Weighted Anderson clusters for the spin-(1, ½) Heisenberg comb on a J₁–J₂ backbone

Each cell n ∈ ℤ has spins aₙ and bₙ of lengths 1 and ½ (ħ = 1), and

H = Σₙ [aₙ·aₙ₊₁ + aₙ·bₙ + 2 aₙ·aₙ₊₂].

Bound the ground-state energy per cell, e, by sharing each coupling among its copies in a finite cluster, equally and then optimally.

Gaps come from the printed, rounded bounds.

If the translates of K add up to H, then e is at least K's lowest level. All bounds are verified and rounded outwards. On the consecutive sites a₁, b₁, a₂, b₂, a₃ (written a₁…a₃), equal shares give

K = (1/2) (a₁·a₂ + a₂·a₃ + a₁·b₁ + a₂·b₂) + 2 a₁·a₃.

For total spin 0, with a₁ + b₁ and a₁ + b₁ + a₂ of lengths (½, ½), (3/2, ½), (½, 3/2) or (3/2, 3/2), the matrix is [[−7/9, 13√2/18, 8√2/9, 2√10/9], [13√2/18, −23/9, −2/9, 4√5/9], [8√2/9, −2/9, −131/36, 5√5/18], [2√10/9, 4√5/9, 5√5/18, −109/36]]. The sectors of K begin at −4.6073 for total spin 0 (4 multiplets), −4.565 for 1 (9), −3.811 for 2 (8), −1.145 for 3 (4) and 3.5 for 4 (1). The lowest is a root of 32λ⁴ + 320λ³ + 982λ² + 756λ − 485. So e ≥ −4.608.

The lowest multiplet has ⟨a₁·a₂⟩ = 0.42 and ⟨a₂·a₃⟩ = −0.54; ⟨a₁·b₁⟩ = −0.43 and ⟨a₂·b₂⟩ = −1.00. To first order, moving part of a positive coupling to a copy with a higher mean raises the level. Optimizing and rounding gives

K = 0.55 a₁·a₂ + 0.45 a₂·a₃ + a₁·b₁ + 2 a₁·a₃.

For total spin 0, with a₁ + b₁ and a₁ + b₁ + a₂ of lengths (½, ½), (3/2, ½), (½, 3/2) or (3/2, 3/2), the matrix is [[−13/9, 127√2/180, 133√2/180, 2√10/9], [127√2/180, −421/180, −2/9, 53√5/180], [133√2/180, −2/9, −649/180, 47√5/180], [2√10/9, 53√5/180, 47√5/180, −47/18]]. The sectors of K begin at −4.3423 for total spin 0, −4.3423 for 1, −4.295 for 2, −1.353 for 3 and 3.5 for 4. So e ≥ −4.343. These shares leave b₂ out altogether. This cluster's −4.318 in the table below uses the shares before rounding.

Matrix-product states of bond dimension χ give e ≤ −2.873 (χ = 2), −3.205 (χ = 4), −3.259 (χ = 8), −3.288 (χ = 16), −3.304 (χ = 32) and −3.309 (χ = 48). For 8 of the 12 clusters tried, picked by their results, the table has the lower bound with equal shares, that level's total spin, and the bound with optimized shares. A gap is the distance to −3.309 as a fraction of |e| ≈ 3.309.

cluster | spins | states | equal shares | total spin | gap | optimized | gap | time
a₁…a₃ | 5 | 108 | −4.608 | 0 | 39% | −4.318 | 30% | 0.01 s
a₁…b₃ | 6 | 216 | −4.471 | ½ | 35% | −4.309 | 30% | 0.02 s
a₁…a₄ | 7 | 648 | −4.417 | ½ | 33% | −4.296 | 30% | 0.1 s
a₁…b₄ | 8 | 1296 | −4.390 | 0 | 33% | −4.296 | 30% | 0.2 s
b₁…b₅ | 9 | 2592 | −4.390 | ½ | 33% | −4.296 | 30% | 0.4 s
a₁…a₅ | 9 | 3888 | −3.886 | 1 | 17% | −3.575 | 8.0% | 1 s
a₁…b₅ | 10 | 7776 | −3.908 | ½ | 18% | −3.574 | 8.0% | 2 s
b₁…b₆ | 11 | 15552 | −3.908 | degenerate | 18% | −3.574 | 8.0% | 10 s

So −3.574 ≤ e ≤ −3.309. The lower bound comes from the row a₁…b₅, by a separate certificate that is not printed. The cluster b₁…b₅, which cuts a₁·a₂, a₁·b₁, a₀·a₂, a₁·a₃ on the left and a₅·a₆, a₄·a₆, a₅·a₇ on the right, leaves an optimized gap of 0.987, which is 3.7 times the 0.266 of a₁…a₅, which cuts a₀·a₁, a₋₁·a₁, a₀·a₂ on the left and a₅·a₆, a₅·b₅, a₄·a₆, a₅·a₇ on the right. On a₁…b₄ optimizing gains 0.094. With the rest kept equal, reweighting aₙ·aₙ₊₁ and aₙ·bₙ alone recovers over 99.9% of the unrounded gain; aₙ·aₙ₊₂ alone, under 0.1%.

On a₁…b₅, the rounded shares below, listed from left to right, prove e ≥ −3.576. This cluster's −3.574 in the table above uses the shares before rounding. At the optimum, some state of the lowest level gives all copies of a term one mean. The means are uncertified.

term | copies' means at equal shares | new shares | common mean at the optimum | trial state
aₙ·aₙ₊₁ | −0.27, −0.01, −0.01, −0.27 | 0.2, 0.3, 0.3, 0.2 | −0.158 | −0.088
aₙ·bₙ | −0.86, −0.64, −0.38, −0.64, −0.86 | 0.04, 0, 0.92, 0, 0.04 | −0.687 | −0.677
aₙ·aₙ₊₂ | −1.43, −1.78, −1.43 | 0.99, 0.02, 0.99 | −1.364 | −1.272

Periodic rings have the uncertified energies per cell −2.7188 for 5 cells (above [−3.574, −3.309]) and −2.7957 for 6 (above).

With coupling J on aₙ·aₙ₊₂, the cluster a₁…a₃ has these rounded best shares. The upper bounds use χ ≤ 16.

J | equal-share bound | shares of aₙ·aₙ₊₁ | aₙ·bₙ | e ≥ | e ≤
0.5 | −2.157 | 0.6, 0.4 | 0.6, 0.4 | −2.067 | −1.787
1 | −2.834 | 0.63, 0.37 | 0.98, 0.02 | −2.672 | −2.100
3 | −6.559 | 0.55, 0.45 | 1, 0 | −6.201 | −4.594
4 | −8.541 | 0.5, 0.5 | 1, 0 | −8.168 | −5.935